Moment hierarchy for the spin-1/2 Heisenberg model on a bond-depleted body-centred cubic lattice, J = (1, 1)

Spins 1/2 sit on an infinite body-centred cubic lattice with 7/16 of its bonds removed. Its 3D cell has four sites (A, B1 to B3), and B1(−1,1,0) is B1 shifted by (−1,1,0) cells. Each cell's nine bonds form two symmetry classes:
class 1, J₁ = 1: A–B1, A–B1(−1,1,0), A–B2, A–B2(0,1,−1), A–B3, A–B3(−1,0,−1) (making separate nets)
class 2, J₂ = 1: B1–B1(1,0,0), B2–B2(1,0,0), B3–B3(1,0,0) (making chains)
H = Σ J Sᵢ·Sⱼ counts each bond once, with ħ = 1. Bound the ground-state energy per site, e.

Bounds and proved ranges are rounded outwards (lower ends down, upper ends up), and a tiny safety margin can shift even round values. Gaps and percentages come from the printed numbers.

Let c₁, c₂ be the means of ⟨S·S⟩ over each class. Then e = 1.5 c₁ + 0.75 c₂. Squares give a first bound. Their four-spin terms cancel by S×S = iS, and an unbonded pair is given its extreme S·S.
Let S be A's spin, and L₁ the sum over B1, B1(−1,1,0), B2, B2(0,1,−1), B3, B3(−1,0,−1). For U = −4S − 0.5 L₁ + iS×L₁ and V = 2 + S·L₁,
  0 ≤ U†·U + V² = 16 + 14S·L₁ + L₁².
On average S·L₁ = 6c₁ and L₁² ≤ 12, so 84c₁ ≥ −28.
Let S be B1's spin, and L₁ the sum over A, A(1,−1,0) and L₂ the sum over B1(1,0,0), B1(−1,0,0). For U = −2.7 S − 0.4 L₁ − 0.5 L₂ + iS×(0.8 L₁ + L₂) and V = 1.3 + S·(0.8 L₁ + L₂),
  0 ≤ U†·U + V² = 7.1575 + 7.28 S·L₁ + 8.7 S·L₂ + 0.64 L₁² + 1.6 L₁·L₂ + L₂².
On average S·L₁ = 2c₁, S·L₂ = 2c₂, L₁² ≤ 2, L₁·L₂ ≤ 1 and L₂² ≤ 2, so 14.56 c₁ + 17.4 c₂ ≥ −12.0375.
Multiplying by 0.01039 and 0.0431 and adding gives e ≥ −0.80974 + R, with the remainder R = −0.0003 c₁ + 0.00006 c₂ (rounded away from zero). Since c₁ ≤ 1/4 and c₂ ≥ −3/4, R ≥ −0.00012. So e ≥ −0.8099.

Any state bounds e from above. These repeat a unit along the given cell vectors, perhaps with commuting or disjoint gates on top, so that interval arithmetic can evaluate them on the infinite lattice.
optimized unit | repeated by | e ≤
eight unentangled spins | (1,0,1) (1,−1,0) (0,1,−1) | −0.5625 + 10⁻⁶
eight spins with 18 commuting gates exp(−iθSᶻSᶻ), one a bond, in local axes | (1,0,1) (1,−1,0) (0,1,−1) | −0.6974
one 16-site cluster | (2,1,−1) (1,0,1) (1,−1,0) | −0.6485
one 16-site cluster joined by four 4-site gates | (2,−1,1) (1,1,0) (1,0,−1) | −0.6908

The matrix ⟨P†Q⟩ over any list of operators is positive semidefinite in every state. A ground state averaged over symmetries keeps its energy, so entries can be equated under translations and 12 point operations, and many vanish or coincide by spin symmetries and time reversal. Optimizing over the remaining entries, or moments, is a semidefinite program, whose dual certificate is verified in interval arithmetic. Lists are centred on A and B1, with 1 included, and reach is the sum of an operator's sites' distances from the centre, in bonds. For example, with A, B1, B2 as sites 0 to 2, the matrix's real part, summed over components, includes
P \ Q | S₀ | S₁ | S₂ | iS₀×S₁ | iS₀×S₂
S₀ | 3/4 | c₁ | c₁ | −c₁ | −c₁
S₁ | c₁ | 3/4 | ⟨S₁·S₂⟩ | c₁ | 0
S₂ | c₁ | ⟨S₁·S₂⟩ | 3/4 | 0 | c₁
iS₀×S₁ | −c₁ | c₁ | 0 | 3/8 − (1/2)c₁ | (1/2)⟨S₁·S₂⟩
iS₀×S₂ | −c₁ | 0 | c₁ | (1/2)⟨S₁·S₂⟩ | 3/8 − (1/2)c₁

rung | operators added (how many at each centre) | moments | e ≥ | relative gap to −0.6974 | uncertified c₁, c₂ | seconds
1 | Sᵢ to reach 1 (7+5) | 9 | −1.6876 | 142% | −0.75, −0.75 | <0.1
2 | Sᵢ to reach 3 (81+57) | 144 | −1.6876 | 142% | −0.75, −0.75 | 0.1
3 | Sᵢ·Sⱼ on bonds to reach 3 (24+20) | 208 | −1.1052 | 58% | −0.48, −0.52 | 0.2
4 | Sᵢ×Sⱼ on bonds to reach 3 (24+20) | 336 | −0.7587 | 8.8% | −0.32, −0.37 | 0.3
5 | rank-2 SᵢSⱼ on bonds to reach 3 (24+20) | 336 | −0.7587 | 8.8% | −0.32, −0.37 | 0.3
6 | products of spins two steps apart to reach 2 (99+66) | 792 | −0.7411 | 6.3% | −0.31, −0.37 | 0.9
7 | three-spin products to reach 2 (60+24) | 1004 | −0.7402 | 6.1% | −0.31, −0.37 | 2
8 | Sᵢ to reach 4 (173+143); Sᵢ×Sⱼ on bonds to reach 5 (90+76); three-spin products to reach 3 (132+88) | 3952 | −0.7307 | 4.8% | −0.30, −0.37 | 34
Rank 2 is the symmetric traceless part of the tensor product, and pairs two steps apart get all three products. Three-spin products live on connected triples, as Sᵢ(Sⱼ·Sₖ) and Sᵢ·(Sⱼ×Sₖ). The levels of a two-arm star require 2c₂ ≥ −1, but rungs 1, 2 and 3 have −1.50, −1.50 and −1.04. Rung 4 has −0.74. Here and below, a list inherits the bound of any list that it contains, where that is higher than its own solve gave.

Starting from rung 7's −0.7402, each group of operators is either dropped or extended by one shell, and the extensions' gains were used to choose rung 8:
operators | e ≥ if dropped | next reach (how many) | moments | e ≥ if extended
Sᵢ | −0.7639 | 4 (173+143) | 1999 | −0.7368
Sᵢ·Sⱼ on bonds | −0.7409 | 5 (90+76) | 1574 | −0.7402
Sᵢ×Sⱼ on bonds | −0.7539 | 5 (90+76) | 2130 | −0.7364
rank-2 SᵢSⱼ on bonds | −0.7402 | 5 (90+76) | 2700 | −0.7402
products of spins two steps apart | −0.7534 | not run | – | –
three-spin products | −0.7411 | 3 (132+88) | 1471 | −0.7387
Dropping Sᵢ costs most, 0.0237 or 55% of that rung's gap. Of the extensions that were run, that of Sᵢ×Sⱼ on bonds gains most, 0.0038 or 8.9% of that rung's gap. Adding Sᵢ·Sⱼ on bonds gained 0.5824 at first, but only 0.0007 of that is lost by dropping them now.

Rung 8 raises the −0.8099 worked out above to −0.7307, with a separate certificate that isn't printed. So −0.7307 ≤ e ≤ −0.6974, which is 0.1349 to 0.1682 below the unentangled state's −0.5625. Quantum Monte Carlo on 1440 sites at temperature 1/40 gives an uncertified −0.7104 ± 0.0001, 61% of the way from the lower bound to the upper. Minimizing and maximizing a mean under rung 7 and e ≤ −0.6974 bounds it too.
symmetry-averaged mean | rung 8, uncertified | best trial state | proved range
c₁ | −0.304 | −0.296 | −0.328 to −0.250
c₂ | −0.366 | −0.337 | −0.429 to −0.274
S·S on A–B1(−1,0,0) (2 steps) | 0.198 | not run | 0.077 to 0.245
S·S on A–B1(1,0,0) (2 steps) | 0.198 | not run | 0.078 to 0.246
S·S on A–A(1,0,0) (3 steps) | −0.199 | not run | −0.398 to 0.094
S·S on A–A(0,1,0) (3 steps) | −0.181 | not run | −0.343 to 0.099
S·S on A–B1(0,0,1) (4 steps) | 0.183 | not run | not run

At other values of J₂, rung 7 and a state with commuting gates, its repeating unit and angles chosen afresh for each row, give these bounds, beside the rung's uncertified means:
J₂ | e ≥ | e ≤ | relative gap | c₁ | c₂ | S·S on A–B1(−1,0,0)
0.25 | −0.5451 | −0.5250 | 3.8% | −0.32 | −0.31 | 0.20
0.5 | −0.6061 | −0.5777 | 4.9% | −0.32 | −0.34 | 0.20
0.75 | −0.6717 | −0.6356 | 5.7% | −0.31 | −0.36 | 0.20
1.25 | −0.8110 | −0.7619 | 6.4% | −0.30 | −0.38 | 0.20
1.5 | −0.8834 | −0.8283 | 6.7% | −0.30 | −0.39 | 0.20
2 | −1.0321 | −0.9654 | 6.9% | −0.29 | −0.40 | 0.20